Is Seidl's plan optimal for two electrons with a softened Coulomb repulsion?

On a continuous line, the unit cells from x = 0 to 10 have constant densities ρ = A 0.05, B 0.05, C 0.05, D 0.1, E 0.1, F 0.15, G 0.2, H 0.3, J 0.4, K 0.6. Pairs at distance d repel with w = 1/√(d² + 81). V is the least mean repulsion of any plan, a joint distribution of the 2 positions with density ρ.

Bounds on V are rounded outwards (lower ones down, upper ones up), and percentages come from the printed numbers. Numbers after “at least” are rounded down, and those after “within” up, as is the constant κ.

With ∫xρ = 14.5 and ∫x²ρ ≈ 116.77, the mean d² of a pair is at most 2(116.77 − 210.25/2) ≈ 23.3, which would need a fixed centre of mass. As w is falling and convex in d², V ≥ 0.097.

The running totals of ρ are 0.05, 0.1, 0.15, 0.25, 0.35, 0.5, 0.7, 1, 1.4, 2. Seidl's plan puts particles where they reach t and t + 1, for t uniform in (0, 1), moving linearly through
t | positions | repulsion, at the unrounded positions
0 | 0, 8 | 0.083
0.05 | 1, 8.13 | 0.087
0.1 | 2, 8.25 | 0.091
0.15 | 3, 8.38 | 0.095
0.25 | 4, 8.63 | 0.099
0.35 | 5, 8.88 | 0.102
0.4 | 5.33, 9 | 0.103
0.5 | 6, 9.17 | 0.105
0.7 | 7, 9.5 | 0.107
1 | 8, 10 | 0.108
Integrating over t gives V ≤ 0.10217727. The plan would be optimal if w were convex in d, but w is concave below d ≈ 6.36. The tangent at d = 11.45 stays under w down to 0, and using it on that stretch makes w convex and gives V ≥ 0.09739056. The two differ because neighbours come within 2.00.

A plan on cell centres becomes a continuous one, with the same distances, when all particles slide together across their cells. This one gives V ≤ 0.10118:
probability | cells | d | repulsion, rounded
0.05 | AK | 9 | 0.07857
0.05 | BK | 8 | 0.08305
0.05 | CK | 7 | 0.08771
0.1 | DK | 6 | 0.09245
0.1 | EK | 5 | 0.09713
0.15 | FK | 4 | 0.10153
0.1 | GJ | 2 | 0.10847
0.1 | GK | 3 | 0.10541
0.3 | HJ | 1 | 0.11043

For a lower bound, take any plan and round each coordinate up or down at random, independently and without bias, to a mesh of spacing h. That adds a variance of h²/6 on average, so if w″ ≤ κ the repulsion rises by at most κh²/6 for each pair. Here w″ peaks at d² = 121.5, and κ = 0.000278 suffices. Whatever the plan, each cell's weight goes equally to its ends, giving node occupations m. So for any potential u on the nodes, the rounded plan costs at least the mesh bound, Σmu + min(repulsion − Σu), minimized over all their configurations. For h = 1, with an optimal u rounded:
x = 0, 1, 2, 3, 4, 5, 6, 7, 8, 9, 10: m = 0.025, 0.05, 0.05, 0.075, 0.1, 0.125, 0.175, 0.25, 0.35, 0.5, 0.3; u = 0, 0.00441, 0.00888, 0.01354, 0.01829, 0.02297, 0.02684, 0.0299, 0.03058, 0.02861, 0.02421
Rounded down, Σmu is 0.050823 and the minimum is 0.049947, with particles at 1 and 10.

Finer meshes, with upper bounds from sliding plans across cells of side h (the best of which stands for V in gap/V), give
h | nodes | mesh bound | κh²/6, rounded up | V ≥ | V ≤ | gap/V | time
1 | 11 | 0.10077 | 0.00005 | 0.10072 | 0.10118 | 0.46% | 0.01 s
1/2 | 21 | 0.100918 | 0.000012 | 0.100906 | 0.101021 | 0.11% | 0.01 s
1/4 | 41 | 0.1009557 | 0.0000029 | 0.1009528 | 0.1009810 | 0.028% | 0.02 s
1/8 | 81 | 0.1009647 | 0.0000008 | 0.1009639 | 0.1009711 | 0.0071% | 0.03 s
1/16 | 161 | 0.10096702 | 0.00000019 | 0.10096683 | 0.10096861 | 0.0018% | 0.06 s
1/32 | 321 | 0.10096757 | 0.00000005 | 0.10096752 | 0.10096799 | 0.00047% | 0.2 s

In the finest mesh plan, particles come as close as 0.031, and the centre of mass has variance 0.70, against 1.8 in Seidl's. A particle's mean distance to its nearest neighbour, by its cell, is (uncertified)
cell | A | B | C | D | E | F | G | H | J | K
Seidl's plan | 7.56 | 6.69 | 5.81 | 5.00 | 4.25 | 3.53 | 2.83 | 2.25 | 5.29 | 2.64
mesh plan | 8.95 | 8.10 | 7.26 | 6.42 | 5.15 | 3.80 | 2.48 | 0.88 | 1.19 | 5.38

The best of these bounds are 0.10096752 ≤ V ≤ 0.10096799, so Seidl's plan is too high by at least 1.1%. Changing the range in w = 1/√(d² + s), and taking the better of the mesh h = 1/16 and the bounds from Seidl's plan:
s | V ≥ | V ≤ | Seidl's plan | which is
6.25 | 0.236295 | 0.236304 | 0.236304 | within 0.0039%, but not proved optimal
30.25 | 0.14929 | 0.14930 | 0.15096 | too high by at least 1.1%
210.25 | 0.066055 | 0.066056 | 0.066556 | too high by at least 0.75%
729 | 0.036535 | 0.036537 | 0.036639 | too high by at least 0.27%